Casimir inequalities for a spin-1 Heisenberg strip with three sites, two triangles and two pentagons per cell

Each cell n ∈ ℤ has spins aₙ, bₙ and cₙ of length 1 (ħ = 1), and

H = Σₙ [aₙ·bₙ + aₙ·cₙ + aₙ·bₙ₊₁ + bₙ·cₙ + bₙ·bₙ₊₁ + cₙ·aₙ₊₂].

Bound the ground-state energy per cell, e, in exact rationals by adding angular momenta.

Bounds are rounded outwards (lower ones down, upper ones up), but a fraction's decimal after ≈ is rounded to the nearest. The gap and percentages come from the printed bounds, and the one after “at most” is rounded up.

Averaged over n, let x = ⟨aₙ·bₙ⟩, y = ⟨aₙ·cₙ⟩, z = ⟨aₙ·bₙ₊₁⟩, u = ⟨bₙ·cₙ⟩, v = ⟨bₙ·bₙ₊₁⟩ and w = ⟨cₙ·aₙ₊₂⟩, so that e = x + y + z + u + v + w. A block here is two groups of spins, with one coupling inside each and one between them. The pairs in a group of total length A add up to [A(A + 1) − Σs(s + 1)]/2, and groups of lengths A ≥ B have a scalar product in [−B(A + 1), AB]. A block's lowest level is a linear inequality on the means, and a linear program combines these.

Single bonds give x ≥ −2, y ≥ −2, z ≥ −2, u ≥ −2, v ≥ −2 and w ≥ −2, so e ≥ −2 − 2 − 2 − 2 − 2 − 2 = −12.

Blocks of three spins:
- With a₁ + b₁ of length 0, 1 or 2, 2 c₁·(a₁ + b₁) + a₁·b₁ is at least 0 − 2 = −2, −4 − 1 = −5 or −6 + 1 = −5, so x + 2y + 2u ≥ −5 (the last optimum had −10).
- With a₁ + b₁ of length 0, 1 or 2, 2 b₂·(a₁ + b₁) + a₁·b₁ is at least 0 − 2 = −2, −4 − 1 = −5 or −6 + 1 = −5, so x + 2z + 2v ≥ −5 (was −10).
Then e = (1/2)(x + 2y + 2u) + (1/2)(x + 2z + 2v) + w ≥ −5/2 − 5/2 − 2 = −7. An optimal point is x = −1, y = −1, z = −1, u = −1, v = −1, w = −2.

Blocks of up to four spins:
- With a₁ + b₁ of length 0, 1 or 2, 2 (a₁ + b₁)·(c₁ + b₂) + 3 a₁·b₁ is at least 0 − 6 = −6, −6 − 3 = −9 or −12 + 3 = −9, so 3x + 2y + 2z + 2u + 2v ≥ −9 (was −11).
- c₁·(a₁ + a₃) ≥ −1×(2 + 1), so y + w ≥ −3.
- c₁·(b₁ + a₃) ≥ −1×(2 + 1), so u + w ≥ −3.
Then e = (1/4)(3x + 2y + 2z + 2u + 2v) + (1/4)(x + 2z + 2v) + (1/2)(y + w) + (1/2)(u + w) ≥ −9/4 − 5/4 − 3/2 − 3/2 = −13/2 = −6.5. An optimal point is x = 0, y = −1, z = −1, u = −1, v = −3/2, w = −2. Such blocks of five or six gain nothing in x, y, z, u, v and w alone.

Bring in the uncoupled p = ⟨bₙ·aₙ₊₁⟩ and q = ⟨cₙ·bₙ₊₁⟩, which must cancel in the end:
- With a₂ + b₂ of length 0, 1 or 2, (a₂ + b₂)·(b₁ + c₂ + b₃) + 2 a₂·b₂ is at least 0 − 4 = −4, −4 − 2 = −6 or −8 + 2 = −6, so 2x + y + z + u + 2v + p ≥ −6.
- With a₁ + b₁ + b₂ of length 0, 1, 2 or 3, c₁·(a₁ + b₁ + b₂) + 2 (a₁·b₁ + a₁·b₂ + b₁·b₂) is at least 0 − 6 = −6, −2 − 4 = −6, −3 + 0 = −3 or −4 + 6 = 2, so 2x + y + 2z + u + 2v + q ≥ −6.
- a₃·(c₁ + c₃ + b₄) ≥ −1×(3 + 1), so y + z + w ≥ −4.
- c₁·(a₁ + b₁ + a₃) ≥ −1×(3 + 1), so y + u + w ≥ −4.
- With c₁ + a₃ of length 0, 1 or 2, −b₂·(c₁ + a₃) + c₁·a₃ is at least 0 − 2 = −2, −1 − 1 = −2 or −2 + 1 = −1, so w − p − q ≥ −2.
Then e = (1/4)(2x + y + z + u + 2v + p) + (1/4)(2x + y + 2z + u + 2v + q) + (1/4)(y + z + w) + (1/4)(y + u + w) + (1/4)(u + w) + (1/4)(w − p − q) ≥ −3/2 − 3/2 − 1 − 1 − 3/4 − 1/2 = −25/4 = −6.25. An optimal point is x = 1/4, y = −1, z = −1, u = −1, v = −3/2, w = −2, p = −1/2, q = 1/2.

All two-group blocks of up to six among nine consecutive spins (ordered a₁, b₁, c₁, a₂, …), with 24 unknowns, give e ≥ −5.6020 from 20 inequalities, a separate certificate that is not printed. The uncoupled p and q were picked with hindsight, by trying subsets of the means in this program's certificate.

From above, take products of blocks in which two groups at full length are coupled to their least total spin. The projection theorem gives the moments, and a bond between blocks has their product. Periods of 1, 2 and 3 cells were searched.
- Single spins, repeated every two cells: point a₁, b₁, c₂ up and c₁, a₂, b₂ down. Then x = 1, y = −1, z = −1, u = −1, v = −1 and w = −1, so e ≤ −4.
- Pairs: nothing lower was found.
- Up to four spins, repeated every two cells: couple a₁ + c₂ + b₃ (spin 3) with b₂ to total spin 2, pointing up, so that, for example, ⟨a₁·b₂⟩ = −4/3, ⟨aᶻ₁⟩ = 8/9 and ⟨bᶻ₂⟩ = −2/3; point c₁, a₂ down. Then x = (64/81 + 2/3)/2 = 59/81, y = −8/9, z = (−4/3 − 8/9)/2 = −10/9, u = (−8/9 − 4/3)/2 = −10/9, v = (−16/27 − 4/3)/2 = −26/27 and w = −8/9, so e ≤ −343/81 ≈ −4.2346.

Numerically, locally translation-invariant density matrices on 7 spins certify e ≥ −5.701 (0.5 s for the best cluster tried), and a matrix-product state of bond dimension 32 certifies e ≤ −5.130 (3 s). The gap between the rational bounds −5.6020 (from all two-group blocks) and −343/81 is 1.37, about 27% of |e| ≈ 5.130. By the numerical bounds, the rational lower bound's own error is at most 35% of that gap.

The matrix-product state has x = 0.8096, y = −1.2250, z = −1.2175, u = −1.1119, v = −1.1082, w = −1.2771, p = −0.7482 and q = 0.8753 (uncertified). Its excess over −25/4, which includes its own error, is the sum of each inequality's slack times its multiplier:

inequality | slack | multiplier | product
2x + y + z + u + 2v + p ≥ −6 | 1.1002 | 1/4 | 0.2751
2x + y + 2z + u + 2v + q ≥ −6 | 1.5062 | 1/4 | 0.3766
y + z + w ≥ −4 | 0.2804 | 1/4 | 0.0701
y + u + w ≥ −4 | 0.3860 | 1/4 | 0.0965
u + w ≥ −3 | 0.6110 | 1/4 | 0.1528
w − p − q ≥ −2 | 0.5958 | 1/4 | 0.1490

These products, from the rounded means, add up to 1.1201.

With coupling J on the w bonds, e = x + y + z + u + v + Jw. Keep to coupled pairs. Other blocks then matter too:
- a₁·(c₁ + b₂) ≥ −1×(2 + 1), so y + z ≥ −3.
- b₂·(a₁ + b₁ + c₂ + b₃) ≥ −1×(4 + 1), so z + u + 2v ≥ −5.

J | optimal x, y, z, u, v, w | e ≥
0 to 1/5 | 3/5, −9/5, −6/5, −1, −7/5, −1 | −24/5 − J
1/5 to 1/3 | 1/2, −7/4, −1, −1, −3/2, −5/4 | −19/4 − (5/4)J
1/3 to 4 | 0, −1, −1, −1, −3/2, −2 | −9/2 − 2J